# Superexchange as a rigorous lower bound: one Si–N σ and one π bond of SiN⁻ at 2.20 Å

SiN⁻, with its nuclei 2.20 Å apart along z. We keep 4 electrons in 4 atom-centred combinations of RHF/cc-pVDZ orbitals, and freeze the other 18. They are 1 = sp(Si→N), 2 = sp(N→Si), 3 = p(Si), 4 = p(N). Only the Coulomb integrals (pp|qq) and the larger exchange integrals (pq|pq) are kept, and the mean field of the others is included in h.

H = Σ h_pq E_pq + ½ Σ (pq|rs) (E_pq E_rs − δ_qr E_ps), where E_pq = a†_p↑ a_q↑ + a†_p↓ a_q↓. It is defined by these rounded integrals, in units of 10 millihartree, with h_pq = h_qp and (pq|rs) = (qp|rs) = (rs|pq). Any others are zero.
h11 = −98, h22 = −169, h33 = −81, h44 = −147, h12 = −18, h34 = −5
(11|11) = 42, (11|22) = 33, (11|33) = 34, (11|44) = 28, (22|22) = 81, (22|33) = 25, (22|44) = 64, (33|33) = 35, (33|44) = 22, (44|44) = 66
(13|13) = 3, (24|24) = 5

Proved bounds are rounded outwards, and the gaps between them come from the printed numbers. Means, estimates and other approximate numbers below are rounded one at a time, so a list of them can miss its exact total in the last digit, and one that shows as zero may just be small. The bounds and gains that are used to compare choices come from unrounded coefficients, so a proof with rounded ones can differ from them. Choices that are combined are tuned again together, so their gains do not simply add.

The aim is to bound the lowest energy E of 4 electrons from below, starting from the limit of weak hopping. Write n_p = E_pp, T_pq = E_pq + E_qp and S_p for the spin in orbital p, with numbers in place of subscripts, as in T12.

## Charges, spins and hops

An exchange integral K = (pq|pq) contributes −2K S_p·S_q − ½ K n_p n_q, and also moves a pair between the occupations (n_p, n_q) = (2, 0) and (0, 2) with the amplitude K. Adding K to the energy of each of those two makes that pair hopping a square. Dropping these squares leaves
H ≥ D − 18 T12 − 5 T34 − 6 S1·S3 − 10 S2·S4,
where D depends only on the occupations. It is Σ h_pp n_p, plus (pp|pp) for each doubly occupied orbital, plus ((pp|qq) − ½ K) n_p n_q for each p < q, less K where they hold (2, 0) or (0, 2).

Writing the occupations of orbitals 1 to 4 in a row, D is lowest for 1111, where it is −293. If the hops t T_pq between two singly occupied orbitals lead to occupations that are higher by Δ and Δ′, second-order perturbation theory lowers their singlet by J ≈ 2t²/Δ + 2t²/Δ′. That is Anderson's superexchange, which is an estimate and not a bound.

| hop | t | rise in D | estimated J |
| --- | --- | --- | --- |
| T12 | −18 | 54 (to 2011), 3 (to 0211) | 228.00 |
| T34 | −5 | 47 (to 1120), 10 (to 1102) | 6.06 |

## A trial state

H is small enough to diagonalize numerically, so we use the ground state to choose the total spin and up to six ways to pair the spins. Start from a spin state Φ with the occupations 1111, creating the electrons in the order of their orbitals. A bracket [pq] means that the spins of p and q are ↑↓ − ↓↑. Then mix in the hops, with amplitudes that are tuned between 0 and twice the estimate −t/Δ, and rounded:
Φ = 10[12][34] − 3[13][24]
X = 0.28 E12 + 0.79 E21 + 0.17 E34 + 0.17 E43
ψ = (1 + X + X²/2) Φ
Summing exactly over its determinants gives, for the main couplings and hops,
⟨S1·S2⟩ ≈ −0.43
⟨T12⟩ ≈ 1.72, ⟨T34⟩ ≈ 0.98
The hops contribute −35.81 to its energy and the rest of H −289.04, both rounded up, so E ≤ −324.85.

## Completing the square on each hop

When orbitals p and q hold two electrons, T_pq connects only their singlet |s⟩ to |20⟩ and |02⟩, each with the amplitude √2. For any α, α′ > 0 take the vectors x = α|20⟩ + √2 t|s⟩ and y = α′|02⟩ + √2 t|s⟩. The nonnegative operator xx†/α + yy†/α′ is then that part of t T_pq, plus α|20⟩⟨20| + α′|02⟩⟨02| + J|s⟩⟨s|. When they hold one or three electrons, T_pq has the eigenvalues ±1, so t T_pq + |t| ≥ 0. Altogether,
t T_pq ≥ −F(n_p, n_q) − J |s⟩⟨s|, with J = 2t²/α + 2t²/α′,
where F(2, 0) = α, F(0, 2) = α′, F = |t| when n_p + n_q is odd, and F = 0 otherwise. On singly occupied orbitals |s⟩⟨s| = ¼ − S_p·S_q.

A larger α gives a smaller J, but it is taken from the energy of the ionic occupations, which mustn't sink below the rest. So α can be about Δ, less |t| for each other hop that the transfer leaves with an odd number of electrons, plus the spin energy that the transfer destroys. Occupations with two transfers limit the sum of two α, and at a fixed sum, Σ t²/α is least with each α in proportion to |t|. These values were tuned numerically, and each J is rounded up. To allow for rounding, the tuning for a proof keeps 1.5 millihartree to spare on all the occupations but those of Φ.

| hop | Σ of the sizes of the other hops at its ends | α | α′ | J |
| --- | --- | --- | --- | --- |
| T12 | 0 | 45 | 34 | 33.46 |
| T34 | 0 | 9.5 | 12 | 9.43 |

Now H is at least D − Σ F plus spin terms. These are −J/4 for each hop whose orbitals are both singly occupied, and the Heisenberg model
33.46 S1·S2 − 6 S1·S3 − 10 S2·S4 + 9.43 S3·S4

## Bounding the spins

Each S_p·S_q lies between −¾ and ¼, which gives about −36.17. But a spin can't satisfy all its couplings at once, so split the model into clusters and bound each whole. Three spins with the couplings a, b and c have their lowest doublet at −(a + b + c)/4 − ½ √(a² + b² + c² − ab − bc − ca), because adding (a + b + c)/4 leaves an operator whose square is constant on doublets. The formula for three spins also gives the lowest singlet of four spins, with a, b, c = J12 + J34, J13 + J24, J14 + J23 in terms of their couplings. Every level of four spins that isn't a singlet appears among the four states with one spin down.

- 33.46 S1·S2 − 6 S1·S3 − 10 S2·S4 + 9.43 S3·S4 has a, b, c = 42.89, −16, 0, so the lowest singlet is near −33.09, the lowest state with one spin down near −23.42 and the state with all spins up near 6.72. It is at least −33.1.

With −J/4 for each hop between lone spins, summed and rounded down, the spin terms in 1111 are at least −33.1 − 10.73 = −43.83.

## Checking the occupations

An empty or doubly occupied orbital has no spin, so it drops out of its clusters, and what is left of each is bounded in the same way, rounding down. What remains is a classical problem: to find the lowest total among the 19 ways to occupy the orbitals. The closest contenders are these.

| occupations | D − D(1111) | Σ F | spin terms, at least | total |
| --- | --- | --- | --- | --- |
| 1111 | 0 | 0 | −43.83 | −43.83 |
| 0220 | 1 | 43.5 | 0 | −42.5 |
| 0211 | 3 | 34 | −9.44 | −40.44 |
| 2002 | 15 | 57 | 0 | −42 |

The other 15 have totals of at least −35.47. Hence E ≥ −293 − 43.83 = −336.83.

The lower bound is at most 11.98 below the upper bound. Evaluating each nonnegative part in ψ shows where that slack lies.

| part | slack |
| --- | --- |
| the squares for T12 | 2.46 |
| the squares for T34 | 4.40 |
| the squares for pair hopping | 0.16 |
| the bounds on the spin terms | 0.15 |
| occupations whose total isn't the lowest | 4.80 |
| rounding of the total and of the rows above | 0.01 |

## Letting α depend on the other orbitals

A transfer can cost much less once other electrons have moved, and a single α has to respect the cheapest case. The least rise in D for each of the main hops between lone spins, first from 1111 and then from any occupations with one electron at each of its ends, is: T12, 3 and −46; T34, 10 and −39.

The other orbitals' occupations commute with T_pq, so its squares may depend on them. When they differ from those in 1111, use other values β and β′ in place of α and α′. The singlet then costs 2t²/β + 2t²/β′, and any excess over J, rounded up, becomes F(1, 1).

With everything optimized again and nothing rounded, the bound would be about −336.12 without any β. From there, using β for one hop would gain (computed, not proved): T12, 4.78; T34, 3.33. Doing it for all of these would gain 5.99. A hop can help with others though not alone, so start from all of them, and leave out each in turn, smallest gain first, if nine tenths of that total remains. Do it for T12 and T34.

| hop | α | α′ | J | β, β′ and F(1, 1) |
| --- | --- | --- | --- | --- |
| T12 | 81 | 30 | 29.6 | 40, 29, 8.95 |
| T34 | 45 | 8.7 | 6.86 | 8.8, 12, 2.99 |

The clusters become
- 29.6 S1·S2 − 6 S1·S3 − 10 S2·S4 + 6.86 S3·S4 has a, b, c = 36.46, −16, 0, so the lowest singlet is near −28.40, the lowest state with one spin down near −21.21 and the state with all spins up near 5.12. It is at least −28.4.

With −J/4 for each hop between lone spins, summed and rounded down, the spin terms in 1111 are at least −28.4 − 9.12 = −37.52.

| occupations | D − D(1111) | Σ F | spin terms, at least | total |
| --- | --- | --- | --- | --- |
| 1111 | 0 | 0 | −37.52 | −37.52 |
| 0220 | 1 | 37.8 | 0 | −36.8 |
| 0211 | 3 | 32.99 | −6.87 | −36.86 |
| 1102 | 10 | 17.65 | −29.6 | −37.25 |
| 2002 | 15 | 52 | 0 | −37 |
| 1120 | 47 | 53.95 | −29.6 | −36.55 |
| 2011 | 54 | 83.99 | −6.87 | −36.86 |

The other 12 have totals of at least −24. Hence E ≥ −293 − 37.52 = −330.52.

The lower bound is at most 5.67 below the upper bound. Evaluating each nonnegative part in ψ shows where that slack lies.

| part | slack |
| --- | --- |
| the squares for T12 | 0.41 |
| the squares for T34 | 3.55 |
| the squares for pair hopping | 0.16 |
| the bounds on the spin terms | 0.07 |
| occupations whose total isn't the lowest | 1.46 |
| rounding of the total and of the rows above | 0.02 |

## Result

So −330.52 ≤ E ≤ −324.85 is proved for this Hamiltonian. The window is 5.67 wide (about 57 millihartree). Diagonalizing in floating point gives E ≈ −326.25, which isn't part of the proof.

# The same method for one Si–N σ and one π bond of SiN⁻ at 3.90 Å

SiN⁻, with its nuclei 3.90 Å apart along z. We keep 4 electrons in 4 atom-centred combinations of RHF/cc-pVDZ orbitals, and freeze the other 18. They are 1 = p(Si→N), 2 = p(N→Si), 3 = py(Si), 4 = py(N). Only the Coulomb integrals (pp|qq) and the larger exchange integrals (pq|pq) are kept, and the mean field of the others is included in h.

H = Σ h_pq E_pq + ½ Σ (pq|rs) (E_pq E_rs − δ_qr E_ps), where E_pq = a†_p↑ a_q↑ + a†_p↓ a_q↓. It is defined by these rounded integrals, in units of 10 millihartree, with h_pq = h_qp and (pq|rs) = (qp|rs) = (rs|pq). Any others are zero.
h11 = −67, h22 = −127, h33 = −63, h44 = −126, h12 = −3, h34 = −1
(11|11) = 35, (11|22) = 16, (11|33) = 31, (11|44) = 15, (22|22) = 65, (22|33) = 14, (22|44) = 59, (33|33) = 35, (33|44) = 13, (44|44) = 66
(24|24) = 3

The aim is to bound the lowest energy E of 4 electrons from below, starting from the limit of weak hopping.

## Charges, spins and hops

An exchange integral K = (pq|pq) contributes −2K S_p·S_q − ½ K n_p n_q, and also moves a pair between the occupations (n_p, n_q) = (2, 0) and (0, 2) with the amplitude K. Adding K to the energy of each of those two makes that pair hopping a square. Dropping these squares leaves
H ≥ D − 3 T12 − T34 − 6 S2·S4,
where D depends only on the occupations. It is Σ h_pp n_p, plus (pp|pp) for each doubly occupied orbital, plus ((pp|qq) − ½ K) n_p n_q for each p < q, less K where they hold (2, 0) or (0, 2).

Writing the occupations of orbitals 1 to 4 in a row, D is lowest for 1111, where it is −236.5.

| hop | t | rise in D | estimated J |
| --- | --- | --- | --- |
| T12 | −3 | 53.5 (to 2011), 14.5 (to 0211) | 1.58 |
| T34 | −1 | 57.5 (to 1120), 17.5 (to 1102) | 0.15 |

## A trial state

H is small enough to diagonalize numerically, so we use the ground state to choose the total spin and up to six ways to pair the spins. Start from a spin state Φ with the occupations 1111, creating the electrons in the order of their orbitals. A bracket [pq] means that the spins of p and q are ↑↓ − ↓↑. Then mix in the hops, with amplitudes that are tuned between 0 and twice the estimate −t/Δ, and rounded:
Φ = 5[12][34] − 2[13][24]
X = 0.05 E12 + 0.18 E21 + 0.02 E34 + 0.05 E43
ψ = (1 + X + X²/2) Φ
Summing exactly over its determinants gives, for the main couplings and hops,
⟨S1·S2⟩ ≈ −0.57, ⟨S2·S4⟩ ≈ 0.22
⟨T12⟩ ≈ 0.72, ⟨T34⟩ ≈ 0.23
The hops contribute −2.405 to its energy and the rest of H −236.776, both rounded up, so E ≤ −239.18.

## Completing the square on each hop

These values were tuned numerically, and each J is rounded up.

| hop | Σ of the sizes of the other hops at its ends | α | α′ | J |
| --- | --- | --- | --- | --- |
| T12 | 0 | 10 | 11 | 3.44 |
| T34 | 0 | 3.6 | 3.4 | 1.15 |

Now H is at least D − Σ F plus spin terms. These are −J/4 for each hop whose orbitals are both singly occupied, and the Heisenberg model
3.44 S1·S2 − 6 S2·S4 + 1.15 S3·S4

## Bounding the spins

Each S_p·S_q lies between −¾ and ¼, which gives about −4.94. But a spin can't satisfy all its couplings at once, so split the model into clusters and bound each whole.

- 3.44 S1·S2 − 6 S2·S4 + 1.15 S3·S4 has a, b, c = 4.59, −6, 0, so the lowest singlet is near −4.25, the lowest state with one spin down near −3.27 and the state with all spins up near −0.35. It is at least −4.25.

With −J/4 for each hop between lone spins, summed and rounded down, the spin terms in 1111 are at least −4.25 − 1.15 = −5.4.

## Checking the occupations

What remains is a classical problem: to find the lowest total among the 19 ways to occupy the orbitals. The closest contenders are these.

| occupations | D − D(1111) | Σ F | spin terms, at least | total |
| --- | --- | --- | --- | --- |
| 1111 | 0 | 0 | −5.4 | −5.4 |
| 2101 and one more with the same numbers | 4 | 4 | −1.5 | −1.5 |
| 2002 | 8.5 | 13.4 | 0 | −4.9 |
| 0220 | 9.5 | 14.6 | 0 | −5.1 |

The other 14 have totals of at least 0.5. Hence E ≥ −236.5 − 5.4 = −241.9.

The lower bound is at most 2.72 below the upper bound.

| part | slack |
| --- | --- |
| the squares for T12 | 1.18 |
| the squares for T34 | 0.76 |
| the squares for pair hopping | 0.00 |
| the bounds on the spin terms | 0.09 |
| occupations whose total isn't the lowest | 0.68 |
| rounding of the total and of the rows above | 0.01 |

## Letting α depend on the other orbitals

The least rise in D for each of the main hops between lone spins, first from 1111 and then from any occupations with one electron at each of its ends, is: T12, 14.5 and −48; T34, 17.5 and −45.

The other orbitals' occupations commute with T_pq, so its squares may depend on them. When they differ from those in 1111, use other values β and β′ in place of α and α′.

With everything optimized again and nothing rounded, the bound would be about −241.80 without any β. From there, using β for one hop would gain (computed, not proved): T12, 2.34; T34, 1.27. Doing it for all of these would gain 2.54. A hop can help with others though not alone, so start from all of them, and leave out each in turn, smallest gain first, if nine tenths of that total remains. Do it for T12.

| hop | α | α′ | J | β, β′ and F(1, 1) |
| --- | --- | --- | --- | --- |
| T12 | 55 | 16 | 1.46 | 3, 2.8, 10.97 |
| T34 | 9.4 | 8.2 | 0.46 | none |

The clusters become
- 1.46 S1·S2 − 6 S2·S4 + 0.46 S3·S4 has a, b, c = 1.92, −6, 0, so the lowest singlet is near −2.56, the lowest state with one spin down near −2.21 and the state with all spins up near −1.02. It is at least −2.56.

With −J/4 for each hop between lone spins, summed and rounded down, the spin terms in 1111 are at least −2.56 − 0.48 = −3.04.

| occupations | D − D(1111) | Σ F | spin terms, at least | total |
| --- | --- | --- | --- | --- |
| 1111 | 0 | 0 | −3.04 | −3.04 |
| 2101 and one more with the same numbers | 4 | 4 | −1.5 | −1.5 |
| 1012 | 4.5 | 4 | 0 | 0.5 |
| 2002 | 8.5 | 11.2 | 0 | −2.7 |
| 0220 | 9.5 | 12.2 | 0 | −2.7 |
| 0211 | 14.5 | 16 | −0.47 | −1.97 |
| 1102 | 17.5 | 19.17 | −1.47 | −3.14 |
| 2011 | 53.5 | 55 | −0.47 | −1.97 |

The other 10 have totals of at least 1.5. Hence E ≥ −236.5 − 3.14 = −239.64.

The lower bound is at most 0.46 below the upper bound.

| part | slack |
| --- | --- |
| the squares for T12 | 0.06 |
| the squares for T34 | 0.20 |
| the squares for pair hopping | 0.00 |
| the bounds on the spin terms | 0.00 |
| occupations whose total isn't the lowest | 0.20 |

## Result

So −239.64 ≤ E ≤ −239.18 is proved for this Hamiltonian. The window is 0.46 wide (about 4.6 millihartree). Diagonalizing in floating point gives E ≈ −239.21, which isn't part of the proof.

# The same method for 6 electrons in 5 orbitals of malonaldehyde enol with its O1–C2–C3–C4 dihedral at 60°

Malonaldehyde enol (C₃H₄O₂, SMILES O=C/C=C\O, with its heavy atoms numbered from the left), turned about its C2–C3 bond so that the dihedral O1–C2–C3–C4 is 60° (from 180°). Bond lengths in Å: O1–C2 1.21; C3–C4 1.34. We keep 6 electrons in 5 atom-centred combinations of RHF/6-31G orbitals, and freeze the other 32. They are 1 = p(O1), 2 = p(C2), 3 = p(C3), 4 = p(C4), 5 = p(O5). Only the Coulomb integrals (pp|qq) are kept, and the mean field of the others is included in h.

H = Σ h_pq E_pq + ½ Σ (pq|rs) (E_pq E_rs − δ_qr E_ps), where E_pq = a†_p↑ a_q↑ + a†_p↓ a_q↓. It is defined by these rounded integrals, in units of 5 millihartree, with h_pq = h_qp and (pq|rs) = (qp|rs) = (rs|pq). Any others are zero.
h11 = −358, h22 = −331, h33 = −339, h44 = −355, h55 = −430, h12 = −36, h13 = −2, h23 = 13, h24 = −1, h25 = 1, h34 = −31, h35 = 4, h45 = −27
(11|11) = 162, (11|22) = 74, (11|33) = 43, (11|44) = 34, (11|55) = 32, (22|22) = 128, (22|33) = 63, (22|44) = 41, (22|55) = 35, (33|33) = 122, (33|44) = 66, (33|55) = 42, (44|44) = 127, (44|55) = 68, (55|55) = 159

The aim is to bound the lowest energy E of 6 electrons from below, starting from the limit of weak hopping.

## Charges, spins and hops

H = D − 36 T12 − 2 T13 + 13 T23 − T24 + T25 − 31 T34 + 4 T35 − 27 T45,
where D depends only on the occupations. It is Σ h_pp n_p, plus (pp|pp) for each doubly occupied orbital, plus (pp|qq) n_p n_q for each p < q.

Writing the occupations of orbitals 1 to 5 in a row, D is lowest for 11112, where it is −1409.

| hop | t | rise in D | estimated J |
| --- | --- | --- | --- |
| T12 | −36 | 28 (to 20112), 114 (to 02112) | 115.31 |
| T13 | −2 | 59 (to 21012), 139 (to 01212) | 0.19 |
| T23 | 13 | 65 (to 12012), 59 (to 10212) | 10.93 |
| T24 | −1 | 82 (to 12102), 91 (to 10122) | 0.05 |
| T25 | 1 | 104 (to 12111) | none |
| T34 | −31 | 51 (to 11202), 66 (to 11022) | 66.81 |
| T35 | 4 | 91 (to 11211) | none |
| T45 | −27 | 75 (to 11121) | none |

## A trial state

H is small enough to diagonalize numerically, so we use the ground state to choose the total spin and up to six ways to pair the spins. Start from a spin state Φ with the occupations 11112, creating the electrons in the order of their orbitals. A bracket [pq] means that the spins of p and q are ↑↓ − ↓↑. Then mix in the hops, with amplitudes that are tuned between 0 and twice the estimate −t/Δ, and rounded:
Φ = [12][34]
X = 0.59 E12 + 0.23 E21 + 0.07 E13 − 0.14 E23 − 0.11 E32 + 0.02 E42 + 0.43 E34 + 0.3 E43 − 0.09 E35 + 0.32 E45
ψ = (1 + X + X²/2) Φ
Summing exactly over its determinants gives, for the main couplings and hops,
⟨S1·S2⟩ ≈ −0.52, ⟨S3·S4⟩ ≈ −0.53
⟨T12⟩ ≈ 1.63, ⟨T23⟩ ≈ −0.20, ⟨T34⟩ ≈ 1.58, ⟨T45⟩ ≈ 0.51
The hops contribute −125.646 to its energy and the rest of H −1379.245, both rounded up, so E ≤ −1504.89.

## Completing the square on each hop

These values were tuned numerically, and each J is rounded up.

| hop | Σ of the sizes of the other hops at its ends | α | α′ | J |
| --- | --- | --- | --- | --- |
| T12 | 17 | 73 | 159 | 51.81 |
| T13 | 84 | 4.9 | 28 | 1.92 |
| T23 | 75 | 27 | 17 | 32.41 |
| T24 | 108 | 14 | 9.3 | 0.36 |
| T25 | 81 | 39 | 0.5 | 4.06 |
| T34 | 47 | 74 | 96 | 46 |
| T35 | 74 | 45 | 2 | 16.72 |
| T45 | 37 | 261 | 18 | 86.59 |

A hop that has an odd number of electrons in 11112 itself would lose a whole |t| there. But its two values of F need only have a product of at least t², so move most of the cost to the other side:
T25: F(2, 1) = 3.1 and F(1, 2) = 0.33
T35: F(2, 1) = 14 and F(1, 2) = 1.15
T45: F(2, 1) = 71 and F(1, 2) = 10.27

Now H is at least D − Σ F plus spin terms. These are −J/4 for each hop whose orbitals are both singly occupied, and the Heisenberg model
51.81 S1·S2 + 1.92 S1·S3 + 32.41 S2·S3 + 0.36 S2·S4 + 4.06 S2·S5 + 46 S3·S4 + 16.72 S3·S5 + 86.59 S4·S5

## Bounding the spins

In 11112 only orbitals 1, 2, 3 and 4 have spins, so concentrate on the couplings among those, and bound each of the others by itself. Each S_p·S_q lies between −¾ and ¼, which gives about −99.38. But a spin can't satisfy all its couplings at once, so split the model into clusters and bound each whole.

- 51.81 S1·S2 + 1.92 S1·S3 + 32.41 S2·S3 + 0.36 S2·S4 + 46 S3·S4 has a, b, c = 97.81, 2.28, 32.41, so the lowest singlet is near −75.42, the lowest state with one spin down near −37.28 and the state with all spins up near 33.13. It is at least −75.43.

With −J/4 for each hop between lone spins, summed and rounded down, the spin terms in 11112 are at least −75.43 − 33.13 = −108.56.

## Checking the occupations

What remains is a classical problem: to find the lowest total among the 45 ways to occupy the orbitals. The closest contenders are these.

| occupations | D − D(11112) | Σ F | spin terms, at least | total |
| --- | --- | --- | --- | --- |
| 11112 | 0 | 11.75 | −108.56 | −120.31 |
| 20112 | 28 | 100.92 | −46 | −118.92 |
| 21111 | 81 | 38 | −167.07 | −124.07 |
| 20121 | 99 | 200.3 | −16.72 | −118.02 |
| 20211 | 102 | 137 | −86.6 | −121.6 |
| 21021 | 112 | 225.9 | −4.07 | −117.97 |
| 02112 | 114 | 186.42 | −46 | −118.42 |
| 12021 | 122 | 239.1 | 0 | −117.1 |
| 21120 | 249 | 336 | −32.42 | −119.42 |
| 20220 | 288 | 405.3 | 0 | −117.3 |

The other 35 have totals of at least −117. Hence E ≥ −1409 − 124.07 = −1533.07.

The lower bound is at most 28.18 below the upper bound.

| part | slack |
| --- | --- |
| the squares for T12 | 2.58 |
| the squares for T23 | 7.69 |
| the squares for T34 | 3.62 |
| the squares for T45 | 1.44 |
| the squares for the weaker hops | 3.08 |
| the bounds on the spin terms | 1.25 |
| occupations whose total isn't the lowest | 8.52 |

## Letting α depend on the other orbitals

The least rise in D for each of the main hops between lone spins, first from 11112 and then from any occupations with one electron at each of its ends, is: T12, 28 and 7; T13, 59 and 16; T23, 59 and 3; T24, 82 and −12; T34, 51 and −17.

The other orbitals' occupations commute with T_pq, so its squares may depend on them. When they differ from those in 11112, use other values β and β′ in place of α and α′.

With everything optimized again and nothing rounded, the bound would be about −1528.10 without any β. From there, using β for one hop would gain (computed, not proved): T12, 1.78; T13, 0.19; T23, 4.45; T24, 0.03; T34, 2.68. Doing it for all of these would gain 4.86. A hop can help with others though not alone, so start from all of them, and leave out each in turn, smallest gain first, if nine tenths of that total remains. Do it for T23.

| hop | α | α′ | J | β, β′ and F(1, 1) |
| --- | --- | --- | --- | --- |
| T12 | 68 | 151 | 55.29 | none |
| T13 | 4.2 | 30 | 2.18 | none |
| T23 | 91 | 91 | 7.43 | 21, 16, 29.8 |
| T24 | 16 | 13 | 0.28 | none |
| T25 | 44 | 0.99 | 2.07 | none |
| T34 | 73 | 101 | 45.36 | none |
| T35 | 51 | 7 | 5.2 | none |
| T45 | 252 | 21 | 75.22 | none |

T25: F(2, 1) = 6.8 and F(1, 2) = 0.15
T35: F(2, 1) = 23 and F(1, 2) = 0.7
T45: F(2, 1) = 64 and F(1, 2) = 11.4

The clusters become
- 55.29 S1·S2 + 2.18 S1·S3 + 7.43 S2·S3 + 0.28 S2·S4 + 45.36 S3·S4 has a, b, c = 100.65, 2.46, 7.43, so the lowest singlet is near −75.54, the lowest state with one spin down near −30.39 and the state with all spins up near 27.64. It is at least −75.54.

With −J/4 for each hop between lone spins, summed and rounded down, the spin terms in 11112 are at least −75.54 − 27.64 = −103.18.

| occupations | D − D(11112) | Σ F | spin terms, at least | total |
| --- | --- | --- | --- | --- |
| 11112 | 0 | 12.25 | −103.18 | −115.43 |
| 20112 | 28 | 97.09 | −45.36 | −114.45 |
| 11202 | 51 | 110.15 | −55.3 | −114.45 |
| 10212 | 59 | 173.39 | 0 | −114.39 |
| 12012 | 65 | 179.4 | 0 | −114.4 |
| 11022 | 66 | 124.15 | −55.3 | −113.45 |
| 11121 | 75 | 125.8 | −65.08 | −115.88 |
| 21111 | 81 | 67.8 | −130.02 | −116.82 |
| 21021 | 112 | 223.2 | −2.08 | −113.28 |
| 21120 | 249 | 356.8 | −7.44 | −115.24 |

The other 35 have totals of at least −113.23. Hence E ≥ −1409 − 116.82 = −1525.82.

The lower bound is at most 20.93 below the upper bound.

| part | slack |
| --- | --- |
| the squares for T12 | 3.41 |
| the squares for T23 | 5.23 |
| the squares for T34 | 3.39 |
| the squares for T45 | 2.12 |
| the squares for the weaker hops | 2.99 |
| the bounds on the spin terms | 0.10 |
| occupations whose total isn't the lowest | 3.70 |
| rounding of the total and of the rows above | −0.01 |

## Result

So −1525.82 ≤ E ≤ −1504.89 is proved for this Hamiltonian. The window is 20.93 wide (about 105 millihartree). Diagonalizing in floating point gives E ≈ −1510.46, which isn't part of the proof.